Weighted clusters for the spin-1/2 Heisenberg model on the square-kagome lattice with the diagonals of its squares, J = (1, 0.4, 0.2)

Spins 1/2 sit on the infinite square-kagome lattice with the diagonals of its squares. Its 2D cell has six sites (A1 to A4, B1, B2), and B2(−1,0) is B2 shifted by (−1,0) cells. Each cell's 14 bonds form three symmetry classes:
class 1, J₁ = 1: A1–B1, A1–B2(−1,0), A2–B1(0,−1), A2–B2, A3–B1(0,−1), A3–B2(−1,0), A4–B1, A4–B2 (making a connected net)
class 2, J₂ = 0.4: A1–A3, A1–A4, A2–A3, A2–A4 (making squares)
class 3, J₃ = 0.2: A1–A2, A3–A4 (diagonals, making dimers)
H = Σ J Sᵢ·Sⱼ counts each bond once, with ħ = 1. Bound the ground-state energy per site, e.

Bounds are rounded outwards (lower ones down, upper ones up). Gaps and percentages come from the printed numbers.

Let c₁, c₂, c₃ be the means of ⟨S·S⟩ over each class. Then e = (4/3)c₁ + (4/15)c₂ + (1/15)c₃. Adding angular momenta shows 2c₁ + c₃ ≥ −5/4 on a three-arm star (A1, A2, B1, B2(−1,0)), 4c₁ ≥ −3/2 on a four-arm star (B1, A1, A4, A2(0,1), A3(0,1)) and 2c₁ + c₂ ≥ −3/4 on a triangle (A1, A4, B1). Multiplying by 1/15, 1/6 and 4/15 and summing gives e ≥ −0.5334.

Any state bounds e from above. These repeat a unit along the given cell vectors, perhaps with commuting or disjoint gates on top, so that interval arithmetic can evaluate them on the infinite lattice.
optimized unit | repeated by | e ≤
twelve unentangled spins | (1,1) (1,−1) | −0.2555
twelve spins with 28 commuting gates exp(−iθSᶻSᶻ), one a bond, in local axes | (1,1) (1,−1) | −0.3923
one 16-site and one 8-site cluster | (2,0) (1,−2) | −0.3766
one 14-site and one 10-site cluster joined by five 4-site gates | (2,0) (0,2) | −0.4058

For Anderson's cluster bound, spread one cell's total couplings, 8 for c₁, 1.6 for c₂ and 0.4 for c₃, over the matching terms in a cluster, to make an operator W. Averaged over its symmetry copies, ⟨W⟩ = 6e in the ground state, so e ≥ λ/6 for its lowest eigenvalue λ. The weights can be tuned, and other terms added with weights that cancel over equivalent places, since neither changes that average. These are six of 50 clusters tried with tuned weights, each the best trade-off of bound and simplicity in its size range, except III, picked as a weaker contrast:
I, B1 with its four neighbours and one further site: B1, A1, A4, A2(0,1), A3(0,1), A1(0,1)
II, a class-1 bond with its six neighbours: A1, B1, A4, A3, A2, B2(−1,0), A3(0,1), A2(0,1)
III, a tetrahedron with its four neighbours: A1, A2, A3, A4, B1, B2, B1(0,−1), B2(−1,0)
IV, a class-1 bond with its six neighbours and three further sites: A1, B1, A4, A3, A2, B2(−1,0), A3(0,1), A2(0,1), B2, A1(0,1), B1(0,−1)
V, B1 with its four neighbours and eight further sites: B1, A1, A4, A2(0,1), A3(0,1), A2, A3, A1(0,1), A4(0,1), B2, B2(−1,0), B2(0,1), B2(−1,1)
VI, a tetrahedron with its four neighbours and eight further sites: A1, A2, A3, A4, B1, B2, B1(0,−1), B2(−1,0), A1(1,0), A1(0,−1), A2(−1,0), A2(0,1), A3(1,0), A3(0,1), A4(−1,0), A4(0,−1)

The table has certified lower bounds on e, with the number of free weights in brackets. The gap is from a row's best bound to the best trial state's energy, relative to that energy's magnitude, 0.4058.
cluster | sites | bonds by class | equal weights | tuned weights | added pair terms | added four-site terms | gap | seconds
I | 6 | 4+3+1 | −0.5215 | −0.4536 (5) | −0.4536 (7) | −0.4532 (16) | 12% | <0.1
II | 8 | 6+5+2 | −0.5494 | −0.4418 (10) | −0.4402 (17) | −0.4349 (88) | 7.2% | 0.3
III | 8 | 8+4+2 | −0.5506 | none free | none free | none free | 36% | <0.1
IV | 11 | 10+6+3 | −0.5376 | −0.4369 (16) | −0.4344 (37) | not run | 7.0% | 0.6
V | 13 | 12+8+4 | −0.5432 | −0.4351 (4) | −0.4339 (6) | not run | 6.9% | 0.9
VI | 16 | 16+8+2 | −0.4455 | −0.4257 (2) | none free | not run | 4.9% | 14
On VI, tuned weights close 50% of the gap from −0.4455 and added pair terms none. The 6 sites of I beat the 8 of III by 0.0974.

Number the sites of VI from 1 to 16. Each row's terms share its weight evenly.
for | terms | equal weight | mean in a ground state of that W | tuned weight
c₁ | 1–5, 1–8, 2–6, 2–7, 3–7, 3–8, 4–5, 4–6 | 4 | −0.236 | 4.78
c₁ | 5–12, 5–14, 6–9, 6–13, 7–10, 7–16, 8–11, 8–15 | 4 | −0.434 | 3.22
c₂ | 1–3, 1–4, 2–3, 2–4 | 0.8 | −0.006 | 0.83
c₂ | 9–13, 10–16, 11–15, 12–14 | 0.8 | 0.250 | 0.77
c₃ | 1–2, 3–4 | 0.4 | −0.463 | 0.4
Equal weights let c₁ be −0.434 on 5–12 but −0.236 on the equivalent 1–5. Tuning gives these two terms the weights 0.40 and 0.60, and both means become −0.311 in a mixture of the tuned W's lowest states. For total Sᶻ = 0, 1, 2, 3, 4, W's lowest levels are −2.5549, −2.5327, −2.5314, −2.5133, −2.5011, and no other sector goes below the least of them. With these rounded weights, interval Cholesky factorization proves W ≥ −2.5550, so e ≥ −0.4259. The table's −0.4257 comes from a separate certificate, with the weights tuned to seven decimals.

The best lower bound is the table's entry for VI with tuned weights, whose certificate isn't printed. So −0.4257 ≤ e ≤ −0.4058, which is 0.1503 to 0.1702 below the unentangled state's −0.2555. Diagonalizing 18 sites with periods (1,0) (0,3) gives an uncertified −0.4101.
uncertified mean | optimum of cluster VI | best trial state | difference × coefficient in e
c₁ | −0.3112 | −0.3530 | −0.0557
c₂ | 0.0312 | 0.2029 | 0.0458
c₃ | −0.2852 | 0.1612 | 0.0298
The last column adds up to 0.0199, which is cluster VI's gap.

Retuning cluster V, without added terms, at other values of J₃ gives these bounds, beside its uncertified means:
J₃ | e ≥ | c₁ | c₂ | c₃
−0.4 | −0.4591 | −0.37 | 0.22 | 0.21
−0.2 | −0.4451 | −0.37 | 0.22 | 0.21
0 | −0.4316 | −0.37 | 0.22 | 0.20
0.4 | −0.4582 | −0.30 | −0.02 | −0.39
0.6 | −0.4852 | −0.30 | −0.01 | −0.42
1 | −0.5451 | −0.29 | −0.01 | −0.47
Used as a trial state at another J₃, the original ground state has energy e + ((1/3)c₃)(J₃ − 0.2), which can't be below that row's bound. Since e ≤ −0.4058, J₃ = 1 gives c₃ ≥ (−0.5451 + 0.4058)/(4/15) ≥ −0.523.